Fermions at fillings 2/7, 4/9 and 3/4 of the lowest Landau level, with V₁ = 1, V₅ = 0.1 and V₇ = 0.5

Spin-polarized fermions on the infinite plane are confined to the lowest Landau level, with ν particles per flux quantum. A pair with relative angular momentum m costs Vₘ, with V₁ = 1, V₅ = 0.1 and V₇ = 0.5, and all others zero. We bound e, the least energy per particle, in this projected model.

Bounds are rounded outwards: lower ones down, and upper ones (the trial states' energies) up. Gaps and percentages come from the printed numbers.

The guiding centres Rⱼ have a structure factor s = ⟨|Σⱼ exp(ik·Rⱼ)|²⟩/N ≥ 0, averaged over angles and without the mean density's peak. Write x = k² and [f] = ∫s f exp(−x/2) dx. A particle has on average aₘ = 2ν − 2(−1)ᵐ + [Lₘ] ≥ 0 partners of relative angular momentum m, with Laguerre's Lₘ(x). The statistics make aₘ = 0 for even m. Pairs of holes can't be negative in number either, so aₘ ≥ 8 − 4/ν for odd m. With U = L₁ + 0.1L₅ + 0.5L₇ = 8/5 − 5x + (23/4)x² − (37/12)x³ + (3/4)x⁴ − (53/600)x⁵ + (7/1440)x⁶ − (1/10080)x⁷, e = ½ΣVₘaₘ = 1.6ν + 1.6 + [U]/2. Since s ≥ 0, any W ≤ U has [W] ≤ [U]. A certificate is a W whose moment the constraints bound from below. Interval arithmetic proves each inequality for all x > 0.

Those are the pair constraints. For three-fermion operators O, ⟨O†O + OO†⟩ ≥ 0 gives matrix conditions on the same unknowns. T2 is for a pair with odd m and a hole with angular momentum j about it, up to some m + j. Its diagonal is aₘ/4 + [ψ] ≥ 1, where ψ = 2(i!/(i + l)!) xˡ Lᵢ⁽ˡ⁾(x)² exp(−x/2), i = min(m, j) and l = |m − j|. T1 is for three particles, up to some total angular momentum, and starts with 3a₁ + a₃ ≥ 16 − 16/(3ν).

ν = 2/7. No short certificate was found that gains much.

ν = 4/9. Use T2 for m = 1 and j = 4, with ψ = (1/12)x³(4 − x)² exp(−x/2). The optimum with pair constraints alone violates it, with a₁/4 + [ψ] = 0.438.
W = −0.845L₀ + 0.8975L₁ − 0.321L₂ + 0.254L₃ + 0.02L₄ − 0.056L₆ + 0.5L₇ + 0.542ψ = 0.4495 − 4.2615x + 10.221x²/2 − 16.714x³/6 + 16.68x⁴/24 − 10.164x⁵/120 + 3.444x⁶/720 − 0.5x⁷/5040 + 0.542ψ ≤ U

x | 0.5 | 1 | 2 | 2.7 | 5.2 | 7 | 10 | 19.1
U | 0.196 | −0.067 | −0.595 | −1.709 | −4.029 | −2.898 | −21.02 | −189
W | −0.657 | −0.626 | −0.682 | −1.711 | −4.035 | −4.044 | −34.56 | −190

So [W] = −40937/9000 + 0.5a₇ + 0.542(a₁/4 + [ψ] − 1) + 0.254(3a₁ + a₃ − 4), and e ≥ 104/45 − 40937/18000 = 221/6000.

ν = 3/4. Take W = U.

So [W] = −4/3 + (a₁ − 8/3) + 0.1(a₅ − 8/3) + 0.5(a₇ − 8/3), and e ≥ 2.8 − 2/3 = 32/15.

Upper bounds come from Hartree–Fock states. Uniform occupation gives 2νΣVₘ, and each density wave adds its direct energy less its exchange. Laughlin's 1/p state has aₘ = 0 for m < p, so its energy is at most the largest that the constraints then allow. Six crystals that converged poorly are left out.

State | ν = 2/7 | ν = 4/9 | ν = 3/4
uniform occupation | 0.915 | 1.423 | 2.400
stripes | 0.438 (period 3.5) | 0.927 (period 3.4) | 2.250 (period 3.5)
triangular Wigner crystal | 0.593 | 0.842 | 2.315 (of holes)
triangular crystal of 2-particle bubbles | 0.829 | – | 2.368 (of holes)
Laughlin fluid | 1.305 (1/3 with quasiholes) | – | –
triangular crystal of 4-particle bubbles | – | 1.327 | –
domains of Laughlin's 1/3 and 2/3 | – | 1.742 | –

Optimized lower bounds follow, first from the pair constraints up to a given m, and last with one group of them left out.

Constraints | ν = 2/7 | ν = 4/9 | ν = 3/4 | Time
m ≤ 7 | 0 | 0 | 2.133 | 0.02 s
m ≤ 11 | 0 | 0 | 2.133 | 0.03 s
m ≤ 15 | 0 | 0 | 2.133 | 0.04 s
m ≤ 19 | 0 | 0 | 2.133 | 0.04 s
pairs and T1 to 15 | 0 | 0.185 | 2.133 | 0.2 s
pairs and T2 to 4 | 0 | 0 | 2.133 | 0.05 s
pairs and T2 to 10 | 0 | 0.319 | 2.133 | 0.4 s
pairs and T1 to 15 and T2 to 16 | 0 | 0.395 | 2.133 | 1.3 s
m ≤ 19 without aₘ ≥ 0 | −1.280 | −0.285 | 2.133 | –
m ≤ 19 without hole pairs | – | – | 1.632 | –

With gaps relative to the best trial energy:
At ν = 2/7, 0 ≤ e ≤ 0.438 (100%); these constraints give only the trivial lower bound.
At ν = 4/9, 0.395 ≤ e ≤ 0.842 (53%); T1 and T2 close 47% of the gap that pairs leave.
At ν = 3/4, 32/15 ≤ e ≤ 2.250 (5.2%); T1 and T2 add nothing visible to the pair constraints.

The first amplitudes at the relaxations' optima are uncertified. They're left out for ν = 2/7 and ν = 4/9.

m | 1 | 3 | 5 | 7
ν = 3/4: aₘ with pair constraints | 2.67 | 3.49 | 2.67 | 2.67
in the best trial state | 2.76 | 3.08 | 3.06 | 2.88